H₂⁺ at a bond length of 5 in a trap, lowest σu state: a lower bound from the local energy, built term by term

An electron moves around two fixed nuclei on the z axis: A, of charge 1, at z = −2.5, and B, of charge 1, at z = 2.5. Its distances are a from A, b from B and r from the origin. A harmonic trap of frequency 1.5 is centred on the origin. E is the lowest level with angular momentum 0 about the z axis that is odd in z. In atomic units, without the constant Coulomb energy between A and B,
  H = −∇²/2 + V, with V = −1/a − 1/b + 9r²/8.
A large variational calculation gives E ≈ 2.85611 (computed). The task is to prove a lower bound without a basis set.

Use the prolate spheroidal coordinates λ = (a + b)/5 and μ = (a − b)/5, and let p = λ² − μ², so that λ ≥ 1, −1 ≤ μ ≤ 1 and V = 225(−1 + λ² + μ²)/32 − 4λ/(5p). The lowest state is unique and has no nodes beyond those that its symmetry forces, so it is χ times a function of λ and μ that is even in μ, where χ = z. As ∇²χ = 0, ∇²(χf) = χΔf, where Δf = ∇²f + 2∇χ·∇f/χ. Then
  |∇λ|² = 4(λ² − 1)/(25p), |∇μ|² = 4(1 − μ²)/(25p), ∇λ·∇μ = 0, Δλ = 16λ/(25p) − 8/(25λp), Δμ = 8/(25μp) − 16μ/(25p).

The local energy of φ = χ exp(−S) is
  W = Hφ/φ = V + ΔS/2 − |∇S|²/2.
For any state ψ of this form, integration by parts gives ⟨ψ|H − W|ψ⟩ = ∫|∇ψ − ψ∇φ/φ|²/2 ≥ 0, so E ≥ inf W (Barta's inequality). Here S must be finite inside the region. It may have cusps, but no kink across a surface, which would add a delta function to W. W is concave in the coefficients of S, so optimizing them is a convex problem with one constraint for each configuration, and only a few constraints are active. Adding a multiple of f to S changes W at the rate Δf/2 − ∇S·∇f. It can raise the best bound by at most its coefficient times the sum of these rates, weighted by the active constraints' Lagrange multipliers. Limits are for ε → 0⁺. Where W diverges, the constraint is that its leading coefficient is not negative, and the rates are those of that coefficient. The rates use the printed coefficients. Multipliers and optimized values are only computed. The multipliers add up to 1, apart from those where W diverges, and negligible ones are left out. “Proved” means that W ≥ the bound, with its denominators cleared, was verified rigorously for all configurations by Bernstein subdivision. Proved bounds are rounded down, and the gaps and their percentages come from the bounds and E as printed.

Start with S = αλ, for which
  W = −4α/(25λp) − 2α²(λ² − 1)/(25p) + 225(−1 + λ² + μ²)/32 + 4(2α − 5)λ/(25p).
With α = 10, E ≥ 0.8 is proved, which leaves a gap of 2.1 to the computed E.
At the optimum, the active constraint is:
  (1) λ = 1.051, μ = 0 (in the midplane): multiplier 1
Constraint (1) lies on μ = 0, where
  W = −4α/(25λ³) − 2α²(λ² − 1)/(25λ²) + 4(2α − 5)/(25λ) + 225(λ² − 1)/32.

Each new term comes from a scan of simple ones, with constants sized from the variational wave function. Every candidate in turn is added, with all the coefficients roughly optimized, and one is picked by how much of the gap it closes, with a penalty for a long Δf. The other candidates shown are sampled afterwards, favouring those that gain, but leaving out any that beat it or nearly tie. Pairs of the candidates shown are tried too, though some may be skipped. A pair is kept only if it looks clearly better than those tried that include the term picked and have no tiny coefficient. The search also tries dropping a term that it added earlier, or changing any constant in it. These tries are reported only when they are adopted.

Round 1. About 25 candidates are tried for a term βf, including these:
  f = μ⁴/λ², Δf = 8(10μ²/λ² − μ⁴/λ⁴ − 15μ⁴/λ²)/(25p).
  f = μ², Δf = 8(3 − 5μ²)/(25p).
  f = ln(0.5 + μ²), Δf = (8(3 − 5μ²)/(0.5 + μ²) + 16(μ⁴ − μ²)/(0.5 + μ²)²)/(25p).
  f = λμ², Δf = 8(3λ − μ²/λ − 3λμ²)/(25p).
With all the coefficients optimized again:
  f | rate at (1) | best β | bound
  μ⁴/λ² | 0 | no gain (meaning under about 1% of what is left to gain)
  μ² | 0.43 | 2.4 | 1.94
  ln(0.5 + μ²) | 0.87 | 2.5 | 2.52
  λμ² | 0.46 | 2.1 | 1.68
Keep ln(0.5 + μ²), so that S = αλ + β ln(0.5 + μ²).
With β = 2.5 and α = 10, E ≥ 2.52 is proved, which leaves a gap of 0.34.
At the optimum, the active constraint is:
  (1) λ = 1.057, μ = 0.38 (1.7 from B): multiplier 1

Round 2. About 25 candidates are tried for a term γf, including these:
  f = μ²/(0.5 + μ²), Δf = (8(3 − 5μ²)/(0.5 + μ²) + 8(9μ⁴ − 7μ²)/(0.5 + μ²)² + 32(μ⁴ − μ⁶)/(0.5 + μ²)³)/(25p).
  f = ln(0.2 + λ²μ²), Δf = 8(3 + 5λ²μ²)/(5(1 + 5λ²μ²)²).
  f = ln(0.2 + μ²), Δf = (8(3 − 5μ²)/(0.2 + μ²) + 16(μ⁴ − μ²)/(0.2 + μ²)²)/(25p).
  f = μ⁴/λ².
  f = 1/λ, Δf = −8/(25λp).
With all the coefficients optimized again:
  f | rate at (1) | best γ | bound
  μ²/(0.5 + μ²) | −0.080 | −1.8 | 2.65
  ln(0.2 + λ²μ²) | −0.20 | −0.54 | 2.62
  ln(0.2 + μ²) | −0.17 | −0.97 | 2.66
  μ⁴/λ² | 0.089 | 0.29 | 2.55
  1/λ | 0.017 | 4.9 | 2.60
Some of their pairs, including the one that looked best, as γf + δg:
  f | g | best γ, δ | bound
  ln(0.2 + λ²μ²) | ln(0.2 + μ²) | 0.032, −1.0 | 2.66
  μ²/(0.5 + μ²) | 1/λ | −2.2, 5.0 | 2.76
  μ⁴/λ² | 1/λ | 0.25, 4.9 | 2.62
  ln(0.2 + μ²) | 1/λ | −0.97, 5.0 | 2.73
Keep μ²/(0.5 + μ²) and 1/λ, so that S = αλ + β ln(0.5 + μ²) + γμ²/(0.5 + μ²) + δ/λ.
With δ = 5, γ = −2.18, β = 4.27 and α = 14.725, E ≥ 2.76 is proved, which leaves a gap of 0.096.
At the optimum, the active constraints are:
  (1) λ = 1.098, μ = 0.37 (1.8 from B): multiplier 0.51
  (2) λ = 1, μ = 0.37 (between A and B, 1.6 from B): multiplier 0.35
  (3) λ = 1.1, μ = 0 (in the midplane): multiplier 0.1
  (4) λ = 1.1, μ = 1 (on the axis, 0.25 from B): multiplier 0.04
  (5) λ = 1 + ε, μ = 1 (at B): εW → 2α/25 − 8β/75 − 8γ/225 − 2δ/25 − 2/5, multiplier 0.57
Constraint (4) lies on μ = 1, where
  W = 4δ/(25λ³) + 225λ²/32 + 4δ/(25λ³(λ² − 1)) − 4(α + 2δ)/(25λ(λ² − 1)) − 16(3β + γ)/(225(λ² − 1)) + 4(2α − 5)λ/(25(λ² − 1)) − 2(α − δ/λ²)²/25.

Round 3. About 18 candidates are tried for a term ηf, including these:
  f = μ²/(0.2 + μ²), Δf = 8(3 − 10μ² − 5μ⁴)/(5(1 + 5μ²)³(λ² − μ²)).
  f = λμ².
  f = μ⁴, Δf = 16(5μ² − 7μ⁴)/(25p).
  f = μ⁴/λ, Δf = 8(2μ²/λ − 3μ⁴/λ)/(5p).
  f = λμ⁴, Δf = 8(10λμ² − μ⁴/λ − 12λμ⁴)/(25p).
  f = ln(1.3 + μ) + ln(1.3 − μ), Δf = −96(169 − 315μ² + 100μ⁴)/((100μ² − 169)²(λ² − μ²)).
  f = μ⁶, Δf = 24(7μ⁴ − 9μ⁶)/(25p).
With all the coefficients optimized again:
  f | rates at (1), (2), (3), (4), (5) | weighted sum | best η | bound
  μ²/(0.2 + μ²) | −0.26, −0.32, 2.0, −0.21, −0.022 | −0.066 | no gain
  λμ² | 0.050, 0.10, 0.44, −2.4, −0.08 | −0.037 | no gain
  μ⁴ | 0.088, 0.11, 0, −3.0, −0.32 | −0.22 | −0.12 | 2.777
  μ⁴/λ | 0.083, 0.11, 0, −2.1, −0.4 | −0.23 | −0.16 | 2.773
  λμ⁴ | 0.094, 0.11, 0, −4.1, −0.24 | −0.21 | −0.15 | 2.774
  ln(1.3 + μ) + ln(1.3 − μ) | −0.055, −0.068, −0.23, 2.2, 0.23 | 0.14 | 0.21 | 2.779
  μ⁶ | 0.033, 0.040, 0, −4.6, −0.48 | −0.43 | −0.076 | 2.781
Keep μ⁶, so that S = αλ + β ln(0.5 + μ²) + γμ²/(0.5 + μ²) + δ/λ + ημ⁶.
With η = −0.08, δ = 5, γ = −2.6, β = 4.71 and α = 14.7, E ≥ 2.777 is proved, which leaves a gap of 0.079.
At the optimum, the active constraints are:
  (1) λ = 1, μ = 0.44 (between A and B, 1.4 from B): multiplier 0.39
  (2) λ = 1.1, μ = 0.45 (1.6 from B): multiplier 0.35
  (3) λ = 1.1, μ = 0 (in the midplane): multiplier 0.26
  (4) λ = 1 + ε, μ = 1 (at B): εW → 0.08α − 8β/75 − 8γ/225 − 0.08δ − 0.48η − 0.4, multiplier 0.085

Round 4. Try other constants in the term ln(0.5 + μ²), written as ln(k + μ²):
  k = 0.1: 2.510
  k = 1: 2.796
  k = 3: 2.819
Keep k = 3, so that S = αλ + β ln(3 + μ²) + γμ²/(0.5 + μ²) + δ/λ + ημ⁶.
With η = −0.4, δ = 5, γ = −0.24, β = 14.37 and α = 14.69, E ≥ 2.817 is proved, which leaves a gap of 0.039.
At the optimum, the active constraints are:
  (1) λ = 1, μ = 0.45 (between A and B, 1.4 from B): multiplier 0.38
  (2) λ = 1.099, μ = 0.45 (1.6 from B): multiplier 0.34
  (3) λ = 1.1, μ = 0 (in the midplane): multiplier 0.28
  (4) λ = 1 + ε, μ = 1 (at B): εW → 2α/25 − β/25 − 8γ/225 − 2δ/25 − 12η/25 − 2/5, multiplier 0.083

Round 5. About 11 candidates are tried for a term ζf, including these:
  f = μ⁴/λ.
  f = ln(0.05 + μ²), Δf = (8(3 − 5μ²)/(0.05 + μ²) + 16(μ⁴ − μ²)/(0.05 + μ²)²)/(25p).
  f = μ²/(0.2 + μ²).
  f = λμ⁴.
  f = ln(0.05 + λ²μ²), Δf = 32(3 + 20λ²μ²)/(5(1 + 20λ²μ²)²).
  f = μ⁴/λ².
With all the coefficients optimized again:
  f | rates at (1), (2), (3), (4) | weighted sum | best ζ | bound
  μ⁴/λ | 0.063, 0.057, 0, −0.4 | 0.010 | 0.83 | 2.826
  ln(0.05 + μ²) | −1.6, −1.3, 7.9, −0.15 | 1.1 | 0.022 | 2.828
  μ²/(0.2 + μ²) | −0.58, −0.46, 2.0, −0.022 | 0.18 | 0.14 | 2.831
  λμ⁴ | 0.079, 0.056, 0, −0.24 | 0.029 | 0.31 | 2.821
  ln(0.05 + λ²μ²) | −1.3, −1.6, 9.6, 0 | 1.7 | 0.017 | 2.826
  μ⁴/λ² | 0.0545, 0.0583, 0, −0.48 | 0.00069 | no gain
Some of their pairs, including the one that looked best, as ζf + κg:
  f | g | best ζ, κ | bound
  μ⁴/λ | λμ⁴ | 0.64, 0.62 | 2.839
  μ⁴/λ | ln(0.05 + λ²μ²) | 0.24, 0.016 | 2.828
  ln(0.05 + λ²μ²) | μ⁴/λ² | 0.019, 0.14 | 2.827
  μ²/(0.2 + μ²) | ln(0.05 + λ²μ²) | 0.21, −0.012 | 2.832
Keep μ⁴/λ and λμ⁴, so that S = αλ + β ln(3 + μ²) + γμ²/(0.5 + μ²) + δ/λ + ημ⁶ + ζμ⁴/λ + κλμ⁴.
With κ = 0.6, ζ = 0.62, η = −1.04, δ = 5, γ = 0.24, β = 11.69 and α = 14.67, E ≥ 2.8381 is proved, which leaves a gap of 0.018.
The search went further, but those steps are left out, as each gained little or was not proved.

In all, S = 14.67λ + 11.69 ln(3 + μ²) + 0.24μ²/(0.5 + μ²) + 5/λ − 1.04μ⁶ + 0.62μ⁴/λ + 0.6λμ⁴
gives E ≥ 2.8381. The gap is 0.88% of the first one. Optimized, all the terms give 2.8390, and leaving out one that was added earlier would give:
  without ln(3 + μ²): 2.795
  without μ²/(0.5 + μ²): 2.831
  without 1/λ: 2.760
  without μ⁶: 2.803
  without μ⁴/λ: 2.821